Order of two Bloch levels at Γ in a simple cubic lattice with space group Pa3̄

A particle in the infinite continuum has H = −∇² + V, with

V = −0.8 C₁ + 2.5 C₂
C₁ = cos(2x + y) − cos(2x − y) + cyclic
C₂ = cos 3x cos y cos z + cyclic

Lengths are in units of a/2π and energies of (2πħ/a)²/2m, for a cube of side a. Reciprocal vectors G = (h, j, l) have integer entries, and |G|² = h² + j² + l².

At Bloch vector k = (0, 0, 0), sector A is even under (x, y, z) → (x + π, y, −z + π), and odd under (−x + π, y + π, z) and (x + π, −y + π, −z). Sector B is even under (x, −y + π, z + π), and odd under (−x + π, y + π, z) and (−x, −y, −z). Bound their lowest levels, E_A and E_B, and Δ = E_B − E_A. “+ cyclic” adds the two images, under x → y → z → x, of all the terms before it in its sum.

Bounds and percentage ranges are rounded outwards (lower limits down, upper ones up). Percentages and bounds on Δ come from the printed numbers.

Term by term V ≥ −(0.8×6 + 2.5×3) = −12.3, and subdividing the cell proves V ≥ v = −7.51.

Sector A has symmetrized waves of kinetic energy 1, 2, 2, …, of which 22 are needed.

function | kinetic energy t | mean square
f₁ = cos y | 1 | 1/2
f₂ = sin y sin z | 2 | 1/4
f₃ = sin x sin y cos z | 3 | 1/8
f₄ = sin 2x sin z | 5 | 1/4
f₅ = cos y cos 2z | 5 | 1/4
f₆ = cos x cos 2y cos z | 6 | 1/8
f₇ = sin x cos y sin 2z | 6 | 1/8
f₈ = sin 2x sin 2y | 8 | 1/4
f₉ = sin 2x cos 2y sin z | 9 | 1/8
f₁₀ = cos x sin 2y sin 2z | 9 | 1/8
f₁₁ = cos 3y | 9 | 1/2
f₁₂ = cos 3x cos z | 10 | 1/4
f₁₃ = cos x cos 3z | 10 | 1/4
f₁₄ = sin 3y sin z | 10 | 1/4
f₁₅ = sin x sin y cos 3z | 11 | 1/8
f₁₆ = cos 3y cos 2z | 13 | 1/4
f₁₇ = cos 3x cos 2y cos z | 14 | 1/8
f₁₈ = cos x cos 2y cos 3z | 14 | 1/8
f₁₉ = cos 3x sin 2y sin 2z | 17 | 1/8
f₂₀ = cos x cos 4y cos z | 18 | 1/8
f₂₁ = cos x sin 4y sin 2z | 21 | 1/8
f₂₂ = cos x sin 2y sin 4z | 21 | 1/8

C₁f₁ = −f₂ − 2 f₇ − f₈ − f₁₄
C₂f₁ = (1/2) f₆ + (1/2) f₁₂ + (1/2) f₁₃ + (1/2) f₁₇ + (1/2) f₁₈ + (1/2) f₂₀
Vf₁ = 0.8 f₂ + 1.25 f₆ + 1.6 f₇ + 0.8 f₈ + 1.25 f₁₂ + 1.25 f₁₃ + 0.8 f₁₄ + 1.25 f₁₇ + 1.25 f₁₈ + 1.25 f₂₀
C₁f₂ = −(1/2) f₁ − f₃ − f₄ + (1/2) f₅ + f₉ + (1/2) f₁₁ + f₁₅ − (1/2) f₁₆
C₂f₂ = −(1/2) f₁₀ + (1/4) f₁₉ + (1/4) f₂₁ + (1/4) f₂₂
Vf₂ = 0.4 f₁ + 0.8 f₃ + 0.8 f₄ − 0.4 f₅ − 0.8 f₉ − 1.25 f₁₀ − 0.4 f₁₁ − 0.8 f₁₅ + 0.4 f₁₆ + 0.625 f₁₉ + 0.625 f₂₁ + 0.625 f₂₂

So f₁ has energy θ = 1, and squared couplings (after normalization) w₂ = 0.8²/2 = 0.32, w₆ = 1.25²/4 = 0.390625, w₇ = 1.6²/4 = 0.64, w₈ = 0.8²/2 = 0.32, w₁₂ = 1.25²/2 = 0.78125, w₁₃ = 1.25²/2 = 0.78125, w₁₄ = 0.8²/2 = 0.32, w₁₇ = 1.25²/4 = 0.390625, w₁₈ = 1.25²/4 = 0.390625 and w₂₀ = 1.25²/4 = 0.390625. Orthogonal to f₁ and f₂, H ≥ t + v ≥ 2 − 7.51 = −5.51. So E = −5.52 is a lower bound if the Schur complement of H − E on f₁ and f₂ is nonnegative. Each other function lowers that by at most the product of its couplings over t + v − E, which leaves 1/2 × [[a, b], [b, c]], with
a = 6.52 − 1.030625/4.01 − 0.32/6.01 − 1.8825/8.01 − 0.78125/12.01 − 0.390625/16.01 ≥ 5.885
c = 3.76 − 0.16/1.01 − 0.4/3.01 − 0.710625/7.01 − 0.16/9.01 − 0.08/11.01 − (25/256)/15.01 − 0.1953125/19.01 ≥ 3.325
b = 0.4
As a > 0 and ac ≥ b², E_A ≥ −5.52. From above, f₁ + u f₂ has energy (1 + 0.8 u + u²)/(1 + 0.5 u²), and u = −0.64 gives E_A ≤ 0.75.

Sector B starts at t = 1, 2, 3, …, of which 22 are needed.

function | t | mean square
g₁ = sin y | 1 | 1/2
g₂ = cos y sin z | 2 | 1/4
g₃ = sin x cos y cos z | 3 | 1/8
g₄ = sin 2x | 4 | 1/2
g₅ = cos x sin 2z | 5 | 1/4
g₆ = sin y cos 2z | 5 | 1/4
g₇ = cos x sin 2y cos z | 6 | 1/8
g₈ = sin x sin y sin 2z | 6 | 1/8
g₉ = sin 2x cos 2y | 8 | 1/4
g₁₀ = sin 2x sin 2y sin z | 9 | 1/8
g₁₁ = sin 3y | 9 | 1/2
g₁₂ = cos 3y sin z | 10 | 1/4
g₁₃ = sin x cos y cos 3z | 11 | 1/8
g₁₄ = cos 3x sin 2z | 13 | 1/4
g₁₅ = sin 3y cos 2z | 13 | 1/4
g₁₆ = cos 3x sin 2y cos z | 14 | 1/8
g₁₇ = cos x sin 2y cos 3z | 14 | 1/8
g₁₈ = cos 3x cos 2y sin 2z | 17 | 1/8
g₁₉ = cos x sin 4z | 17 | 1/4
g₂₀ = cos x sin 4y cos z | 18 | 1/8
g₂₁ = cos x cos 4y sin 2z | 21 | 1/8
g₂₂ = cos x cos 2y sin 4z | 21 | 1/8

C₁g₁ = −g₂ − g₄ − 2 g₈ + g₉ + g₁₂
C₂g₁ = −(1/2) g₇ + (1/2) g₁₆ + (1/2) g₁₇ + (1/2) g₂₀
Vg₁ = 0.8 g₂ + 0.8 g₄ − 1.25 g₇ + 1.6 g₈ − 0.8 g₉ − 0.8 g₁₂ + 1.25 g₁₆ + 1.25 g₁₇ + 1.25 g₂₀
C₁g₂ = −(1/2) g₁ − g₃ + (1/2) g₆ − g₁₀ − (1/2) g₁₁ + g₁₃ + (1/2) g₁₅
C₂g₂ = −(1/4) g₅ + (1/4) g₁₄ + (1/4) g₁₈ + (1/4) g₁₉ + (1/4) g₂₁ + (1/4) g₂₂
Vg₂ = 0.4 g₁ + 0.8 g₃ − 0.625 g₅ − 0.4 g₆ + 0.8 g₁₀ + 0.4 g₁₁ − 0.8 g₁₃ + 0.625 g₁₄ − 0.4 g₁₅ + 0.625 g₁₈ + 0.625 g₁₉ + 0.625 g₂₁ + 0.625 g₂₂

Here θ = 1, and w₂ = 0.8²/2 = 0.32, w₄ = 0.8² = 0.64, w₇ = 1.25²/4 = 0.390625, w₈ = 1.6²/4 = 0.64, w₉ = 0.8²/2 = 0.32, w₁₂ = 0.8²/2 = 0.32, w₁₆ = 1.25²/4 = 0.390625, w₁₇ = 1.25²/4 = 0.390625 and w₂₀ = 1.25²/4 = 0.390625. Keeping g₁ and g₂, with E = −4.57 below 3 − 7.51:
a = 5.57 − 0.64/1.06 − 1.030625/3.06 − 0.32/5.06 − 0.32/7.06 − 0.78125/11.06 − 0.390625/15.06 ≥ 4.424
c = 3.285 − 0.16/0.06 − 0.2753125/2.06 − 0.32/6.06 − 0.16/8.06 − 0.2753125/10.06 − (75/256)/14.06 − 0.1953125/18.06 ≥ 0.353
b = 0.4
As a > 0 and ac ≥ b², E_B ≥ −4.57. From above, g₁ + u g₂ has energy (1 + 0.8 u + u²)/(1 + 0.5 u²), and u = −0.64 gives E_B ≤ 0.75.

So far −5.32 ≤ Δ ≤ 6.27, which leaves the order open. Now let P project on a sector's n functions of least kinetic energy, listed above or not. Ritz's upper bound ignores the rest. Schur's lower bound keeps the couplings to them, but lowers V to −7.51 among them. Aronszajn's lowers W = V + 7.51 ≥ 0 to WP(PWP)⁻¹PW, and also bounds the second level, which Temple's inequality needs.

sector | n | Ritz (upper) | Schur | Aronszajn | Temple | (upper − best lower)/splitting | time
A | 1 | 1.00 | −5.57 | −5.52 | no bound | 3.2×10⁴% | 3 ms
A | 3 | 0.75 | −4.62 | −4.53 | no bound | 2.6×10⁴% | 2 ms
A | 7 | 0.68 | −2.09 | −1.81 | no bound | 1.2×10⁴% | 3 ms
A | 19 | 0.35 | 0.12 | 0.15 | −2.48 | 971% | 6 ms
A | 43 | 0.256 | 0.232 | 0.233 | −0.204 | 112% | 13 ms
A | 100 | 0.2409 | 0.2394 | 0.2395 | 0.1883 | 6.8% | 36 ms
A | 224 | 0.239728 | 0.239707 | 0.239707 | 0.238385 | 0.10% | 0.1 s
B | 1 | 1.00 | −5.57 | −5.52 | no bound | 3.2×10⁴% | 4 ms
B | 3 | 0.72 | −3.74 | −3.58 | no bound | 2.1×10⁴% | 4 ms
B | 7 | 0.58 | −1.98 | −1.80 | no bound | 1.2×10⁴% | 5 ms
B | 16 | 0.38 | 0.06 | 0.09 | −1.69 | 1409% | 8 ms
B | 38 | 0.285 | 0.244 | 0.245 | −0.116 | 194% | 12 ms
B | 86 | 0.26089 | 0.26014 | 0.26015 | 0.24229 | 3.6% | 29 ms
B | 193 | 0.260316 | 0.260296 | 0.260296 | 0.259543 | 0.097% | 0.1 s

Hence 0.020568 ≤ Δ ≤ 0.020609, and A is lower. The table's percentages take the splitting as 0.0205885.

First-order perturbation theory gives Δ = 0, missing the splitting. Second order gives 1 − 0.32/1 − 1.030625/5 − 0.32/7 − 1.8825/9 − 0.78125/13 − 0.390625/17 ≈ 0.1359 for A, which is provably too low, by 503% to 505% of |Δ|. For B it gives 1 − 0.32/1 − 0.64/3 − 1.030625/5 − 0.32/7 − 0.32/9 − 0.78125/13 − 0.390625/17 ≈ 0.0962, which is provably too low, by 796% to 798% of |Δ|.

Against E_A ≈ 0.240, at n = 7 the Ritz value, 0.674, is 0.434 too high and the Schur bound, −2.087, is 2.327 too low. The omitted part of the state has mean kinetic energy 8.7 and mean potential −1.1 (uncertified), where the bound assumes −7.51. Giving every omitted function the least of their kinetic energies, 6, makes the Schur bound −2.957, which multiplies its error by 1.4. Using the floor −12.3 instead makes the Schur bound −6.547, which multiplies its error by 2.9.